Which operators carry a lower bound: one Ge–C σ bond and two Ge–H σ bonds of methylgermane

Methylgermane (CH₆Ge, SMILES C[GeH3]). Bond lengths in Å: C–Ge 1.96; Ge–H7, Ge–H8 1.49. We keep 6 electrons in 6 delocalized RHF/def2-SVP orbitals, named by their main parts, and freeze the other 38. Filled in the mean field: 1 = σ(C–Ge) + σ(Ge–H7) + σ(Ge–H8), 2 = σ(C–Ge) − σ(Ge–H7) − σ(Ge–H8), 3 = σ(Ge–H7) − σ(Ge–H8). Empty: 4 = σ*(C–Ge), 5 = σ*(Ge–H7) − σ*(Ge–H8), 6 = σ*(Ge–H7) + σ*(Ge–H8).

Let a_p and b_p remove an up and a down electron from orbital p, and E_pq = a_p†a_q + b_p†b_q. Then H = Σ h_pq E_pq + ½ Σ (pq|rs) (E_pq E_rs − δ_qr E_ps) is defined by these rounded integrals, with h_pq = h_qp and (pq|rs) = (qp|rs) = (rs|pq). Any others are set to zero. That can drop small repulsion integrals, apart from their mean field, which we add to h. With that and the rounding, this H is only a model of the active space. Energies are in millihartree.
h11 = −2335, h22 = −2100, h33 = −2076, h44 = −1566, h55 = −1510, h66 = −1580, h12 = 9, h14 = 107, h16 = −103, h24 = 48, h26 = 3, h35 = 2, h46 = 56
(11|11) = 397, (11|22) = 375, (11|33) = 360, (11|44) = 364, (11|55) = 345, (11|66) = 363, (22|22) = 398, (22|33) = 315, (22|44) = 390, (22|55) = 317, (22|66) = 321, (33|33) = 413, (33|44) = 278, (33|55) = 365, (33|66) = 394, (44|44) = 423, (44|55) = 302, (44|66) = 287, (55|55) = 368, (55|66) = 355, (66|66) = 418
(12|12) = 118, (13|13) = 101, (14|14) = 50, (15|15) = 33, (16|16) = 46, (23|23) = 60, (24|24) = 79, (25|25) = 26, (26|26) = 34, (34|34) = 11, (35|35) = 67, (36|36) = 71, (45|45) = 23, (46|46) = 17, (56|56) = 69
(11|12) = 10, (11|14) = −24, (11|16) = 25, (11|46) = −19, (22|12) = 58, (22|14) = 12, (22|16) = 13, (22|24) = 42, (33|12) = −75, (33|14) = −21, (33|16) = −11, (33|24) = −39, (33|26) = 25, (33|35) = −41, (33|46) = −15, (44|12) = 88, (44|16) = 27, (44|24) = 61, (44|26) = −20, (44|35) = 33, (55|12) = −27, (55|14) = −28, (55|24) = −30, (55|26) = 12, (66|12) = −74, (66|14) = −19, (66|16) = 11, (66|24) = −42, (66|35) = −43, (66|46) = −11
(12|14) = 12, (12|24) = 64, (12|26) = −13, (12|35) = 43, (13|15) = −10, (13|23) = −72, (13|25) = 40, (13|36) = −63, (13|45) = −34, (13|56) = 71, (14|16) = −14, (14|24) = 40, (14|35) = −17, (14|46) = 10, (15|23) = 21, (15|25) = −12, (15|34) = −14, (15|36) = 30, (15|56) = −25, (16|26) = −33, (16|35) = 32, (23|25) = −29, (23|36) = 53, (23|45) = 16, (23|56) = −59, (25|36) = −38, (25|45) = −16, (25|56) = 35, (26|35) = −33, (26|46) = −13, (36|45) = 17, (36|56) = −61, (45|56) = −18

E₀ is the lowest energy of this finite-basis H for 6 electrons with total spin 0. ⟨H⟩ is linear in the moments γ_pq = ⟨E_pq⟩ and Γ(pq|rs) = ⟨E_pq E_rs⟩ − δ_qr γ_ps, the spin-free one- and two-electron reduced density matrices (RDMs). As H is real, we can take the state to be real, with γ_pq = γ_qp and Γ(pq|rs) = Γ(rs|pq) = Γ(qp|sr). Minimizing ⟨H⟩ over all values of the moments that meet a chosen set of necessary conditions is a semidefinite program, and gives a lower bound (the variational 2-RDM method, or bootstrap).

Our operators are the excitations E_pq, the triplet excitations M_pq = √6 b_p†a_q, the singlet pairs S_pq = b_q a_p + b_p a_q, the triplet pairs T_pq = √6 a_q a_p, the hole pairs S† and T†, and c_p = √2 a_p and c†. The square roots only clear fractions. Averaging a state over all directions of its spin leaves γ and Γ unchanged, so we always do so, for trial states too. Then γ and Γ determine the averages of our operators' products. Normal ordering gives
⟨E_pq†E_rs⟩ = δ_pr γ_qs + Γ(qp|rs)
⟨M_pq†M_rs⟩ = 3δ_pr γ_qs − Γ(qp|rs) − 2Γ(qs|rp)
⟨S_pq†S_rs⟩ = Γ(pr|qs) + Γ(ps|qr)
For holes, add 2δ_pq w_rs + 2δ_rs w_pq − δ_ps w_rq − δ_rq w_ps to each Γ(pq|rs), where w = δ − γ.

The N-representability conditions that we impose are:
- Sum rules, two for the number of electrons and one for the total spin: R = Σ γ_pp − 6, R_pq = Σ_r Γ(pq|rr) − 5γ_pq and V_pq = Σ_r Γ(pr|rq) + γ_pq are zero.
- Box bounds: 0 ≤ γ_pp ≤ 2, 0 ≤ Γ(pp|qq) ≤ 4, and any other γ is within ±1 and Γ within ±2.
- ⟨A†A⟩ ≥ 0 for each single operator A above.
- The square O†O has ⟨O†O⟩ ≥ 0 for every real combination O of the operators in a chosen basis, so that their moment matrix ⟨A†B⟩ is positive semidefinite. It has a block for each type of operator, and the constant 1 counts as type E. Complete blocks give the P (S, T), Q (S†, T†) and G (E, M) conditions.

This H is small enough to diagonalize, so we do that first. To make a trial state, we take the main kets of the exact lowest state, and optimize and round their amplitudes. This trial state, which we don't normalize, gives an upper bound. In its kets, pq creates the singlet pair a_p†b_q† + a_q†b_p†, and pp creates a_p†b_p†.
ψ = 500|11 22 33⟩ − 34|11 33 44⟩ − 28|11 22 55⟩ − 28|11 22 66⟩ − 17|11 23 56⟩ + 17|12 33 44⟩ − 16|22 33 44⟩ − 14|22 33 66⟩ − 13|11 33 66⟩ − 13|12 33 66⟩ + 13|13 22 56⟩ − 9|22 33 55⟩ − 8|11 33 55⟩ − 6|13 22 45⟩ + 6|22 33 46⟩ − 5|12 33 55⟩ − 2|11 26 35⟩ + 2|12 55 66⟩ + 2|33 44 66⟩ − |13 44 56⟩
Its energy is U ≈ −8203.510, and its correlation energy, counted from its first ket, is 32. The orbitals hold 1.99, 1.98, 1.98, 0.02, 0.01 and 0.02 electrons. By the gap we mean U minus the lower bound, and by a gain or loss a rise or fall of the lower bound. We also use E₀ to judge our progress and decide when to stop.

We start with all 157 operators in the basis. The bound is then −8207.69, and the gap is 4.18. Adding the T1 and T2 conditions as well, ⟨O†O + OO†⟩ ≥ 0 for every cubic O, would leave 0.583. The question is which of our operators the bound needs, if we let the gap grow to a limit of about 23. Choices are made before rounding, and ties or very near ties are broken arbitrarily. Gains, losses and computed bounds follow from the rounded gaps, so a very small gain or loss shows as zero. Moments, matrix entries, weights and other diagnostics are each rounded from unrounded values, so they can disagree in the last digits, or show as zero when small. Numbers are computed in floating point unless they are called proved. Proved bounds are rounded outwards, and the windows between them come from the printed numbers, as do percentages. By the minimizer we mean the optimal moments, taken near their analytic centre if they aren't unique.

Leaving aside the smallest blocks:
block | operators | gap without it | gap with no other block
E | 37 | 11.50 | 60.8
M | 36 | 10.43 | 1207
S | 21 | 5.60 | 3327
S† | 21 | 6.22 | 2674
T | 15 | 4.19 | 13443
T† | 15 | 4.19 | 13442

The dual solution is a certificate: it writes ⟨H⟩ as the bound plus nonnegative terms, such as weighted squares. A term's slack is its value in ψ, so the slacks add up to the gap and show where the bound, or ψ, falls short. In a tight certificate, an operator's square can therefore have a large weight only if the operator nearly annihilates ψ. A certificate's split into squares isn't unique, so squares that we quote in different places can come from different splits.

These are some of the certificate's main squares:
weight | operator | slack
107 | E24 + 0.45 E14 + 0.26 E44 + 0.23 E12 + … | 0.10
102 | E13 + 0.88 E65 − 0.51 E45 − 0.48 E23 + … | 0.42
87 | E12 + 0.73 E44 − 0.53 E66 − 0.49 E33 + … | 0.33
79 | M33 + 0.83 M11 + 0.65 M22 + 0.57 M66 + … | 0.16
58 | S44 − 0.31 S46 + 0.23 S24 + 0.18 S55 + … | 0.10
54 | S66 + 0.56 S55 − 0.17 S24 − 0.14 S16 + … | 0.12
44 | S11† + 0.83 S33† + 0.74 S22† + 0.1 S66† + … | 0.22
38 | M35 + 0.7 M16 − 0.59 M26 − 0.28 M14 + … | 0.28
36 | M24 + 0.64 M14 + 0.14 M26 − 0.12 M12 + … | 0.12
Since E24 takes an electron from the nearly empty σ*(C–Ge), it nearly annihilates ψ, and its square averages to only 0.011 there.
Since E13 puts an electron into the nearly full orbital 1, it nearly annihilates ψ, and its square averages to only 0.015 there.
The sum M11 + M22 + M33 is √6 times the spin-lowering operator of orbital 1, orbital 2 and orbital 3 together, whose spins largely cancel: its square averages to 0.00037 in ψ, against 0.022 for M33 alone.

Losses from leaving out sum rules instead: the R_pp → 0.00; the other R_pq → 0.00; the spin rules → 0.14; all but R → 0.16.

We first remove the whole of blocks T, c and c†, which leaves a gap of 4.19. We then try removing each operator in turn, and drop E11, M34, M44, M54, S14, S26, S34, S35, S45, S15†, S34†, T12†, T13†, T15†, T23†, T25†, T34†, T36†, T45†, T46† and T56†, which add little. That leaves a gap of 4.29. From here we remove one operator at a time. Removing an operator is like adding an infinite ε to its diagonal entry in the moment matrix. As ε grows, the bound falls at the rate Z, the operator's diagonal entry in the certificate's Gram matrix. But Z shrinks as other operators take over, at first over the range r = −Z/(dZ/dε). So Zr is a rough guide to the loss. It is usually too low, and far too low if the others can't take over fully. One extra solve gives Z and r for every operator, from the interior-point solver's Hessian on the central path at a barrier weight of gap/200. The first time, we try every removal by solving again. After that we try the four with the least Zr, five at random, and those that lost least when last tried. We take the one that loses least, and the tables show it with a random sample of the others that we tried.

Next we remove these, with the gap after each: S25† → 4.31; S36† → 4.32; S16 → 4.34; E43 → 4.38; M43 → 4.42; M45 → 4.48; the constant → 4.52; S46† → 4.58.

With 101 operators left, the gap is 4.58. We try 14 removals, and show 7.
operator | Z | r | Zr | loss
E15 | 15 | 0.0062 | 0.093 | 0.11
E26 | 23 | 0.0053 | 0.12 | 0.07
E45 | 31 | 0.021 | 0.65 | 5.26
M15 | 14 | 0.028 | 0.39 | 0.47
M64 | 2.0 | 0.045 | 0.090 | 0.12
S15 | 14 | 0.0058 | 0.081 | 0.08
S36 | 45 | 0.0030 | 0.14 | 0.15
We remove E26.

Next we remove these, with the gap after each: E51 → 4.74; S24† → 4.84; T26† → 4.95; E64 → 5.07.

With 96 operators left, the gap is 5.07. We try 14 removals, and show 9.
operator | Z | r | Zr | loss
E15 | 11 | 0.0086 | 0.095 | 0.22
E62 | 0.10 | 1.1 | 0.11 | 0.15
M41 | 0.23 | 3.1 | 0.71 | 1.46
M46 | 2.2 | 0.057 | 0.13 | 0.16
M64 | 2.4 | 0.050 | 0.12 | 0.19
S13 | 0.15 | 0.89 | 0.13 | 0.17
S24 | 8.9 | 0.0082 | 0.073 | 0.27
S14† | 13 | 0.0084 | 0.11 | 0.51
S55† | 0.57 | 2.7 | 1.5 | 2.15
We remove E62.
The new minimizer has Γ(14|61) = −0.005 (0.001 in ψ; coefficient −28 in ⟨H⟩, counting every term with this moment) and Γ(14|53) = −0.008 (−0.003 in ψ; coefficient −34 in ⟨H⟩). For A = E14, B = E16, C = E35 and D = E62,
⟨A†A⟩ = γ44 + Γ(14|41) = 0.0089
⟨A†B⟩ = γ46 + Γ(14|61) = −0.00586, ⟨B†B⟩ = γ66 + Γ(16|61) = 0.0084
⟨A†C⟩ = Γ(14|53) = −0.0085, ⟨B†C⟩ = Γ(16|53) = 0.0059, ⟨C†C⟩ = γ55 + Γ(35|53) = 0.0170
⟨A†D⟩ = Γ(14|26) = 0.012, ⟨B†D⟩ = Γ(16|26) = 0.081, ⟨C†D⟩ = Γ(26|35) = 0.081, ⟨D†D⟩ = γ22 + Γ(26|62) = 1.97
So O = A + 0.9B + 0.5C − 0.06D has ⟨O†O⟩ = −0.0017, against 0.0083 in ψ.

Next we remove these, with the gap after each: M46 → 5.37; T35† → 5.54; E25 → 5.65; S13 → 5.82; E31 → 6.08; E34 → 6.32.

With 89 operators left, the gap is 6.32. We try 14 removals, and show 6.
operator | Z | r | Zr | loss
E42 | 1.5 | 0.64 | 1.0 | 1.51
E44 | 51 | 0.051 | 2.6 | 4.54
S23 | 0.27 | 0.70 | 0.19 | 0.15
S46 | 17 | 0.016 | 0.27 | 0.44
S14† | 6.4 | 0.012 | 0.077 | 56.5
S26† | 65 | 0.063 | 4.1 | 1.71
We remove S23.
The new minimizer has Γ(56|65) = −0.002 (0.007 in ψ; coefficient 69 in ⟨H⟩) and Γ(26|35) = 0.09 (0.05 in ψ; coefficient −66 in ⟨H⟩). For A = S56 and B = S23,
⟨A†A⟩ = Γ(55|66) + Γ(56|65) = 0.0108
⟨A†B⟩ = Γ(25|36) + Γ(26|35) = 0.177, ⟨B†B⟩ = Γ(22|33) + Γ(23|32) = 1.97
So O = A − 0.1B has ⟨O†O⟩ = −0.0049, against 0.0080 in ψ.

Next we remove these, with the gap after each: S56 → 6.66; S12 → 6.88; T16† → 7.18.

With 85 operators left, the gap is 7.18. We try 12 removals, and show 7.
operator | Z | r | Zr | loss
E15 | 19 | 0.019 | 0.36 | 0.52
E63 | 0.21 | 1.3 | 0.27 | 0.37
S22 | 0.17 | 1.4 | 0.24 | 0.35
S44 | 10 | 0.021 | 0.21 | 27.5
S46 | 15 | 0.020 | 0.30 | 0.26
S13† | 68 | 0.028 | 1.9 | 2.25
S14† | 8.0 | 0.011 | 0.088 | 56.5
We remove S46.
The new minimizer has Γ(45|65) = −0.0117 (0.000 in ψ; coefficient −36 in ⟨H⟩), Γ(33|33) = 1.97, Γ(34|36) = 0, Γ(35|35) = −0.13, Γ(44|66) = 0.016, Γ(46|64) = −0.010 and Γ(55|55) = 0.017. For O = S46 + 0.8 S55 + 0.05 S33,
⟨O†O⟩ = [Γ(44|66) + Γ(46|64)] + 1.28Γ(55|55) + 0.005Γ(33|33) + 3.2Γ(45|65) + 0.2Γ(34|36) + 0.16Γ(35|35) = 0.006 + 0.022 + 0.010 − 0.037 + 0.000 − 0.021 = −0.020, against 0.0014 in ψ.

With 84 operators left, the gap is 7.44. We try 13 removals, and show 5.
operator | Z | r | Zr | loss
E16 | 17 | 0.012 | 0.20 | 0.48
E63 | 0.20 | 1.3 | 0.26 | 0.38
M42 | 0.49 | 1.8 | 0.88 | 1.67
S22 | 0.17 | 1.2 | 0.20 | 0.31
S14† | 7.3 | 0.012 | 0.088 | 56.7
We remove S22.
The new minimizer has Γ(46|46) = −0.010 (0.002 in ψ; coefficient 17 in ⟨H⟩), Γ(24|24) = −0.181 (−0.13 in ψ; coefficient 79 in ⟨H⟩), Γ(14|14) = −0.109 (−0.06 in ψ; coefficient 50 in ⟨H⟩), Γ(11|11) = 1.98, Γ(12|12) = 0.01, Γ(16|16) = −0.08, Γ(22|22) = 1.97, Γ(26|26) = −0.07, Γ(44|44) = 0.022 and Γ(66|66) = 0.021. For O = S44 + 0.7 S66 + 0.1 S11 + 0.1 S22,
⟨O†O⟩ = 2Γ(44|44) + 0.98Γ(66|66) + 0.02Γ(11|11) + 0.02Γ(22|22) + 2.8Γ(46|46) + 0.4Γ(14|14) + 0.4Γ(24|24) + 0.28Γ(16|16) + 0.28Γ(26|26) + 0.04Γ(12|12) = 0.144 (diagonal) − 0.186 (cross terms) = −0.042, against 0.019 in ψ.

Next we remove these, with the gap after each: T24† → 7.93; T14† → 7.93; E63 → 8.30; S11 → 8.71.

With 79 operators left, the gap is 8.71. We try 11 removals, and show 7.
operator | Z | r | Zr | loss
E15 | 25 | 0.021 | 0.53 | 0.54
E16 | 19 | 0.013 | 0.25 | 0.57
E42 | 1.3 | 0.73 | 0.95 | 1.43
E54 | 19 | 0.054 | 1.0 | 82.9
M64 | 4.0 | 0.089 | 0.36 | 0.59
S33 | 0.15 | 1.5 | 0.23 | 0.20
S12† | 126 | 0.023 | 2.9 | 2.90
We remove S33.
The new minimizer has Γ(56|56) = −0.004 (0.009 in ψ; coefficient 69 in ⟨H⟩), Γ(33|33) = 1.97, Γ(35|35) = −0.130, Γ(36|36) = −0.15, Γ(55|55) = 0.011 and Γ(66|66) = 0.020. For O = S55 + 0.8 S66 + 0.1 S33,
⟨O†O⟩ = 2Γ(55|55) + 1.28Γ(66|66) + 0.02Γ(33|33) + 3.2Γ(56|56) + 0.4Γ(35|35) + 0.32Γ(36|36) = 0.022 + 0.026 + 0.039 − 0.013 − 0.052 − 0.048 = −0.026, against 0.020 in ψ.

With 78 operators left, the gap is 8.91. We try 10 removals, and show 7.
operator | Z | r | Zr | loss
E15 | 23 | 0.018 | 0.41 | 0.41
E22 | 28 | 0.20 | 5.6 | 14.15
E36 | 34 | 0.052 | 1.8 | 72.2
E41 | 0.81 | 1.3 | 1.1 | 1.77
E52 | 0.28 | 2.2 | 0.62 | 0.82
M64 | 3.1 | 0.086 | 0.27 | 0.44
S24 | 12 | 0.028 | 0.34 | 6.38
We remove E15.
The new minimizer has Γ(15|45) = −0.039 (0.00 in ψ; coefficient 0 in ⟨H⟩), γ44 = 0.03, γ55 = 0.023, Γ(15|51) = −0.023 and Γ(45|54) = 0.00. For O = E15 + 0.7 E54,
⟨O†O⟩ = [γ55 + Γ(15|51)] + 0.49[γ44 + Γ(45|54)] + 1.4Γ(15|45) = 0.000 + 0.015 − 0.055 = −0.040, against 0.011 in ψ.

Next we remove M64, which leaves a gap of 9.67.

With 76 operators left, the gap is 9.67. We try 18 removals, and show 8.
operator | Z | r | Zr | loss
E16 | 16 | 0.014 | 0.22 | 0.39
E24 | 104 | 0.027 | 2.8 | 12.26
E52 | 0.31 | 2.2 | 0.68 | 0.88
E55 | 22 | 0.093 | 2.0 | 20.3
E61 | 0.27 | 1.6 | 0.43 | 0.98
M24 | 39 | 0.046 | 1.8 | 6.26
M51 | 0.15 | 7.7 | 1.2 | 1.52
S14† | 12 | 0.017 | 0.20 | 56.6
We remove E16.
The new minimizer has Γ(14|61) = −0.016 (0.001 in ψ; coefficient −28 in ⟨H⟩). For A = E16, B = E14 and C = E24,
⟨A†A⟩ = γ66 + Γ(16|61) = 0.012
⟨A†B⟩ = γ46 + Γ(14|61) = −0.0193, ⟨B†B⟩ = γ44 + Γ(14|41) = 0.021
⟨A†C⟩ = Γ(16|42) = 0.008, ⟨B†C⟩ = Γ(14|42) = 0.004, ⟨C†C⟩ = γ44 + Γ(24|42) = 0.020
So O = A + 0.8B − 0.4C has ⟨O†O⟩ = −0.011, against 0.0026 in ψ.

Next we remove these, with the gap after each: M31 → 10.76; M13 → 11.43.

With 73 operators left, the gap is 11.43. We try 11 removals, and show 7.
operator | Z | r | Zr | loss
E32 | 12 | 0.049 | 0.59 | 0.76
E53 | 0.61 | 1.7 | 1.0 | 1.69
M23 | 5.8 | 0.087 | 0.50 | 0.63
M26 | 27 | 0.10 | 2.7 | 11.32
S36 | 82 | 0.094 | 7.7 | 9.61
S44 | 3.8 | 0.13 | 0.49 | 26.1
S55 | 5.3 | 0.068 | 0.36 | 6.47
We remove M23.
The new minimizer has Γ(23|23) = 0.014 (0.005 in ψ; coefficient 60 in ⟨H⟩) and Γ(12|35) = −0.012 (0.000 in ψ; coefficient 86 in ⟨H⟩). For A = M15, B = M23 and C = M32,
⟨A†A⟩ = 3γ55 − 2Γ(11|55) − Γ(15|51) = 0.021
⟨A†B⟩ = −2Γ(12|35) − Γ(15|32) = 0.025, ⟨B†B⟩ = 3γ33 − 2Γ(22|33) − Γ(23|32) = 0.042
⟨A†C⟩ = −2Γ(13|25) − Γ(15|23) = 0.016, ⟨B†C⟩ = −3Γ(23|23) = −0.041, ⟨C†C⟩ = 3γ22 − 2Γ(22|33) − Γ(23|32) = 0.042
So O = A − B − 0.9C has ⟨O†O⟩ = −0.056, against 0.064 in ψ.

With 72 operators left, the gap is 12.06. We try 19 removals, and show 7.
operator | Z | r | Zr | loss
E21 | 38 | 0.078 | 3.0 | 13.48
E32 | 13 | 0.035 | 0.46 | 0.67
E52 | 0.36 | 2.2 | 0.79 | 1.15
E66 | 30 | 0.16 | 4.8 | 17.9
M21 | 11 | 0.13 | 1.4 | 15.94
M61 | 0.50 | 5.8 | 2.9 | 4.79
S15 | 41 | 0.11 | 4.5 | 8.23
We remove E32. That makes S56† matter more: its loss rises from 1.24 to 2.07.
The new minimizer has γ46 = −0.024 (−0.003 in ψ; coefficient 112 in ⟨H⟩) and Γ(23|45) = −0.021 (0.000 in ψ; coefficient 32 in ⟨H⟩). For A = E32, B = E56, C = E54 and D = E23,
⟨A†A⟩ = γ22 + Γ(23|32) = 0.020
⟨A†B⟩ = Γ(23|56) = 0.023, ⟨B†B⟩ = γ66 + Γ(56|65) = 0.030
⟨A†C⟩ = Γ(23|54) = 0.002, ⟨B†C⟩ = γ46 + Γ(45|56) = −0.023, ⟨C†C⟩ = γ44 + Γ(45|54) = 0.032
⟨A†D⟩ = Γ(23|23) = 0.012, ⟨B†D⟩ = Γ(23|65) = 0.009, ⟨C†D⟩ = Γ(23|45) = −0.021, ⟨D†D⟩ = γ33 + Γ(23|32) = 0.025
So O = A − 0.9B − 0.8C − 0.6D has ⟨O†O⟩ = −0.029, against 0.036 in ψ.

Next we remove these, with the gap after each: E52 → 13.81; S13† → 15.08.

With 69 operators left, the gap is 15.08. We try 14 removals, and show 5.
operator | Z | r | Zr | loss
E14 | 69 | 0.069 | 4.8 | 7.73
E53 | 0.83 | 1.7 | 1.4 | 1.97
M51 | 0.28 | 6.7 | 1.9 | 3.93
S44 | 4.2 | 0.11 | 0.46 | 25.3
S45† | 0.076 | 1.7 | 0.13 | 0.14
We remove S45†.
The new minimizer has Γ(22|33) = 3.89 (3.93 in ψ) and Γ(25|36) = 0.25 (0.07 in ψ; coefficient −76 in ⟨H⟩). For A = S23†, B = S56† and C = S45†,
⟨A†A⟩ = 2 − γ22 − γ33 + Γ(22|33) + Γ(23|32) = 0.0224
⟨A†B⟩ = Γ(25|36) + Γ(26|35) = 0.210, ⟨B†B⟩ = 2 − γ55 − γ66 + Γ(55|66) + Γ(56|65) = 1.96
⟨A†C⟩ = Γ(24|35) + Γ(25|34) = −0.079, ⟨B†C⟩ = −γ46 + Γ(45|56) + Γ(46|55) = −0.01, ⟨C†C⟩ = 2 − γ44 − γ55 + Γ(44|55) + Γ(45|54) = 1.96
So O = A − 0.1B + 0.04C has ⟨O†O⟩ = −0.0031, against 0.0059 in ψ.

Next we remove E42, which leaves a gap of 16.74.

With 67 operators left, the gap is 16.74. We try 10 removals, and show 8.
operator | Z | r | Zr | loss
E21 | 37 | 0.14 | 5.2 | 16.0
E53 | 0.80 | 1.5 | 1.2 | 1.69
E61 | 0.34 | 2.4 | 0.82 | 1.78
M42 | 0.86 | 2.7 | 2.3 | 3.25
S15 | 43 | 0.17 | 7.3 | 11.25
S25 | 32 | 0.14 | 4.5 | 4.09
S44 | 5.1 | 0.087 | 0.44 | 24.8
S56† | 1.2 | 1.3 | 1.6 | 1.48
We remove S56†.
The new minimizer has Γ(22|33) = 3.85 (3.93 in ψ) and Γ(25|36) = 0.25 (0.07 in ψ; coefficient −76 in ⟨H⟩). For A = S23† and B = S56†,
⟨A†A⟩ = 2 − γ22 − γ33 + Γ(22|33) + Γ(23|32) = 0.001
⟨A†B⟩ = Γ(25|36) + Γ(26|35) = 0.30, ⟨B†B⟩ = 2 − γ55 − γ66 + Γ(55|66) + Γ(56|65) = 1.95
So O = A − 0.2B has ⟨O†O⟩ = −0.041, against 0.037 in ψ.

Next we remove these, with the gap after each: S23† → 18.22; E61 → 19.86; E53 → 21.90.

Every removal that we try now would take the gap past our limit, so we stop. A check of all the removals shows that the cheapest, of M42, would raise it to 25.30. We end with these 63 operators, for which the bound is −8225.41 and the gap is 21.90:
Block E: E12, E13, E14, E21, E22, E23, E24, E33, E35, E36, E41, E44, E45, E46, E54, E55, E56, E65, E66
Block M: all but M13, M23, M31, M34, M43, M44, M45, M46, M54 and M64
Block S: S15, S24, S25, S36, S44, S55, S66
Block S†: S11†, S12†, S14†, S16†, S22†, S26†, S33†, S35†, S44†, S55†, S66†

Losses don't add. Two operators that can stand in for each other lose more together than the sum, and two that need each other lose less. We try a random 40 of the 1175 pairs that share an orbital or a block. These are the three that lose most relative to the sum, the two that lose least, and three more at random:
A | B | without A | without B | without both
E13 | S33† | 128.1 | 636 | 1039
E22 | S25 | 51.7 | 5.69 | 55.9
E24 | E54 | 71.9 | 211.3 | 283
E33 | E55 | 67.4 | 27.7 | 190.3
M11 | S16† | 45.0 | 46.5 | 151.1
M24 | M42 | 13.6 | 3.40 | 70.6
M62 | S26† | 16.3 | 8.3 | 22.8
M66 | S66† | 23.6 | 6.98 | 138.1

The sum-of-squares certificate for the conditions that we chose, rounded to rational numbers and verified in exact arithmetic, proves E₀ ≥ −8225.42. These are some of its main squares:
weight | operator | slack
121 | S12† + 0.42 S22† − 0.3 S33† + 0.25 S11† + … | 0.2
86 | E44 + 0.88 E12 + 0.69 E24 − 0.58 E33 + … | 1.1
75 | M35 + 0.5 M16 − 0.38 M12 − 0.23 M21 + … | 4.1
66 | M24 + 0.32 M14 + 0.2 M55 + 0.18 M66 + … | 0.5
63 | M36 + 0.63 M15 − 0.42 M25 + 0.23 M56 + … | 1.0
39 | S11† + 0.88 S33† + 0.71 S22† + 0.46 S16† + … | 1.4
The sum M55 + M66 is √6 times the spin-lowering operator of orbital 5 and orbital 6 together, whose spins largely cancel: its square averages to 0.0029 in ψ, against 0.022 for M55 alone.

With the trial state, we have proved −8225.42 ≤ E₀ ≤ −8203.50, a window of 21.92, or 69% of ψ's correlation energy. Our earlier diagonalization gave E₀ ≈ −8204.07, so the lower bound is off by 21.35 and the upper by 0.57.